Ground-state bootstrap of an anharmonic well in a magnetic field

A spinless particle of unit mass and charge moves in ℝ², with ħ = 1, in a uniform field B = 2 across the plane. H = ½(p − A)² + V, with A = ½B(−y, x) and
  V = −3(x² + y²) − 0.1(x² + y²)² + 0.25(x² + y²)³ + 2x².
Bound the ground energy E₀ on both sides.

Bounds, including those on V and trial energies, are rounded outwards (lower ones down, upper ones up). Widths, growth factors and percentages come from the printed numbers, and keep two significant digits.

Expanded,
  H = 0.5p_x² + 0.5p_y² − xp_y + yp_x + 0.25x⁶ + 0.75x⁴y² + 0.75x²y⁴ + 0.25y⁶ − 0.1x⁴ − 0.2x²y² − 0.1y⁴ − 0.5x² − 2.5y².
Means are averaged over the symmetries (x, y) → (−x, −y); y → −y with complex conjugation. The equations of motion are
  i[H, x] = p_x + y
  i[H, y] = p_y − x
  i[H, p_x] = p_y − 1.5x⁵ − 3x³y² − 1.5xy⁴ + 0.4x³ + 0.4xy² + x
  i[H, p_y] = −p_x − 1.5x⁴y − 3x²y³ − 1.5y⁵ + 0.4x²y + 0.4y³ + 5y
and stationarity gives
  O = xy: ⟨xp_y⟩ + ⟨yp_x⟩ − ⟨x²⟩ + ⟨y²⟩ = 0
  O = xp_x: ⟨p_x²⟩ + ⟨xp_y⟩ + ⟨yp_x⟩ − 1.5⟨x⁶⟩ − 3⟨x⁴y²⟩ − 1.5⟨x²y⁴⟩ + 0.4⟨x⁴⟩ + 0.4⟨x²y²⟩ + ⟨x²⟩ = 0
  O = yp_y: ⟨p_y²⟩ − ⟨xp_y⟩ − ⟨yp_x⟩ − 1.5⟨x⁴y²⟩ − 3⟨x²y⁴⟩ − 1.5⟨y⁶⟩ + 0.4⟨x²y²⟩ + 0.4⟨y⁴⟩ + 5⟨y²⟩ = 0
No operator lowers the ground energy, so ⟨O†[H, O]⟩ ≥ 0:
  O = x − iy: −⟨xp_y⟩ + ⟨yp_x⟩ + ⟨x²⟩ + ⟨y²⟩ + 1 ≥ 0
  O = p_x + ip_y: −⟨p_x²⟩ − ⟨p_y²⟩ + 1.5⟨x⁵p_y⟩ − 1.5⟨x⁴yp_x⟩ + 3⟨x³y²p_y⟩ − 3⟨x²y³p_x⟩ + 1.5⟨xy⁴p_y⟩ − 1.5⟨y⁵p_x⟩ − 0.4⟨x³p_y⟩ + 0.4⟨x²yp_x⟩ − 0.4⟨xy²p_y⟩ + 0.4⟨y³p_x⟩ − ⟨xp_y⟩ + 5⟨yp_x⟩ + 4.5⟨x⁴⟩ + 9⟨x²y²⟩ + 4.5⟨y⁴⟩ − 0.8⟨x²⟩ − 0.8⟨y²⟩ − 3 ≥ 0
  O = p_x − ip_y: ⟨p_x²⟩ + ⟨p_y²⟩ − 1.5⟨x⁵p_y⟩ + 1.5⟨x⁴yp_x⟩ − 3⟨x³y²p_y⟩ + 3⟨x²y³p_x⟩ − 1.5⟨xy⁴p_y⟩ + 1.5⟨y⁵p_x⟩ + 0.4⟨x³p_y⟩ − 0.4⟨x²yp_x⟩ + 0.4⟨xy²p_y⟩ − 0.4⟨y³p_x⟩ + ⟨xp_y⟩ − 5⟨yp_x⟩ + 4.5⟨x⁴⟩ + 9⟨x²y²⟩ + 4.5⟨y⁴⟩ − 0.8⟨x²⟩ − 0.8⟨y²⟩ − 3 ≥ 0
  O = p_x − ix: −⟨p_x²⟩ + ⟨xp_y⟩ − ⟨yp_x⟩ − 1.5⟨x⁶⟩ − 3⟨x⁴y²⟩ − 1.5⟨x²y⁴⟩ + 4.15⟨x⁴⟩ + 4.9⟨x²y²⟩ + 0.75⟨y⁴⟩ + 0.4⟨x²⟩ − 0.2⟨y²⟩ ≥ 0
  O = p_y − iy: −⟨p_y²⟩ + ⟨xp_y⟩ − ⟨yp_x⟩ − 1.5⟨x⁴y²⟩ − 3⟨x²y⁴⟩ − 1.5⟨y⁶⟩ + 0.75⟨x⁴⟩ + 4.9⟨x²y²⟩ + 4.15⟨y⁴⟩ − 0.2⟨x²⟩ + 4.4⟨y²⟩ − 2 ≥ 0
Products of x and p are Weyl-ordered.

The lowest Landau level and V ≥ −4.428, which a sum of squares proves, give E₀ ≥ −3.428. With mixed moments, H equals −1.9 + Σ v†Gv, where the positive pivots of G's Gaussian elimination show that it is a sum of squares:
  v = (y², 1), G = [0.542, −0.91435; −0.91435, 1.6209], pivots ≈ 0.54, 0.078
    v†Gv = 0.542y⁴ − 1.8287y² + 1.6209
  v = (p_y, ip_x, iy³, xy², x³, iy, x), G = [0.5, −0.1171, −0.3427, 0, 0, 0.3221, −0.5; −0.1171, 0.5, 0, 0.5578, 0.3383, 0.5, 0.043; −0.3427, 0, 0.25, −0.0948, −0.05747, −0.321, 0.3553; 0, 0.5578, −0.0948, 0.75, 0.375, 0.6792, −0.1; 0, 0.3383, −0.05747, 0.375, 0.25, 0.412, −0.05; 0.3221, 0.5, −0.321, 0.6792, 0.412, 0.9146, −0.4124; −0.5, 0.043, 0.3553, −0.1, −0.05, −0.4124, 0.5149], pivots ≈ 0.50, 0.47, 0.0015, 0.092, 0.0014, 0.0022, 0.0015
    v†Gv = 0.5p_x² + 0.5p_y² − xp_y + yp_x + 0.25x⁶ + 0.75x⁴y² + 0.75x²y⁴ + 0.25y⁶ − 0.1x⁴ − 0.2x²y² − 0.642y⁴ − 0.5x² − 0.6713y² + 0.2791
So E₀ ≥ −1.9.

By themselves, squares O†O with O above weight 3 add nothing, since their leading terms can't cancel. They count in the rows that impose both ⟨O†O⟩ ≥ 0 and ⟨O†[H, O]⟩ ≥ 0. The weights are 1 for x and y and 3 for each momentum. The table has the least and greatest ⟨H⟩ that the constraints allow, for all O up to a weight, from exactly checked semidefinite duals. The width between them is relative to E₀ − min V ≈ 3.37.

constraints | free moments | lower | upper | width | seconds
squares only | 17 | −1.75 | none | — | 0.02
both, weight 3 | 17 | −1.73 | 0.31 | 0.61 | 0.05
both, weight 4 | 30 | −1.18 | −0.47 | 0.21 | 0.07
both, weight 5 | 46 | −1.090 | −0.86 | 0.068 | 0.2
both, weight 6 | 63 | −1.0613 | −1.041 | 0.0060 | 0.7
both, weight 7 | 87 | −1.059919 | −1.0586 | 3.9×10⁻⁴ | 2
both, weight 8 | 117 | −1.05987295 | −1.05916 | 2.1×10⁻⁴ | 8
both, weight 9 | 147 | −1.05987295 | −1.059792 | 2.4×10⁻⁵ | 41

A trial state with 46 oscillator states a mode gives E₀ ≤ −1.05987294. With constraints left out at weight 6, each bound's distance from the opposite end of the best interval, [−1.05987295, −1.05987294], grows by the factor in brackets:

restriction | lower | upper
momenta appear in no product | −1.26 (×140) | 0.14 (×64)
no product of two momenta | −1.077 (×12) | −0.969 (×4.8)
no O above weight 3 mixes variables | −1.125 (×46) | −0.49 (×30)
⟨O†[H, O]⟩ ≥ 0 only to weight 5, stationarity kept | −1.0631 (×2.3) | −1.012 (×2.5)
⟨O†O⟩ only to weight 5 | −1.080 (×14) | −0.95 (×5.8)

With ⟨H⟩ at most the trial state's energy, the constraints bound other means, beside uncertified values.

mean of | certified at weight 6 | an optimum with squares only
L = xp_y − yp_x | [1.26, 1.40] | 1.52
x² + y² | [1.674, 1.717] | 1.90
x² − y² | [−1.220, −1.193] | −1.48
(x² + y²)² | [3.54, 3.65] | 3.68

The trial states (x + iy)ᵐ exp(−(x² + y²)/4v) have energies
  m = 0: 0.25/v − 3v − 0.8v² + 12v³ ≤ 0.061 at v = 0.38
  m = 1: 0.5/v − 1 − 6v − 2.4v² + 48v³ ≤ −0.053 at v = 0.3
  m = 2: 0.75/v − 2 − 9v − 4.8v² + 120v³ ≤ 0.325 at v = 0.25
At B = 0, weight 6 and a trial state put the ground energy in [−1.341728, −1.341671], so the diamagnetic shift is in [0.2817980, 0.2818551]. Keeping the zero-field state adds B²⟨x² + y²⟩/8 ≈ 0.785, which is 180% above the shift's upper bound. In other fields, at weight 6:

B | E₀ | ⟨xp_y − yp_x⟩
1 | [−1.254, −1.206] | [0.46, 0.62]
3 | [−0.850, −0.796] | [2.02, 2.15]
4 | [−0.583, −0.496] | [2.82, 2.98]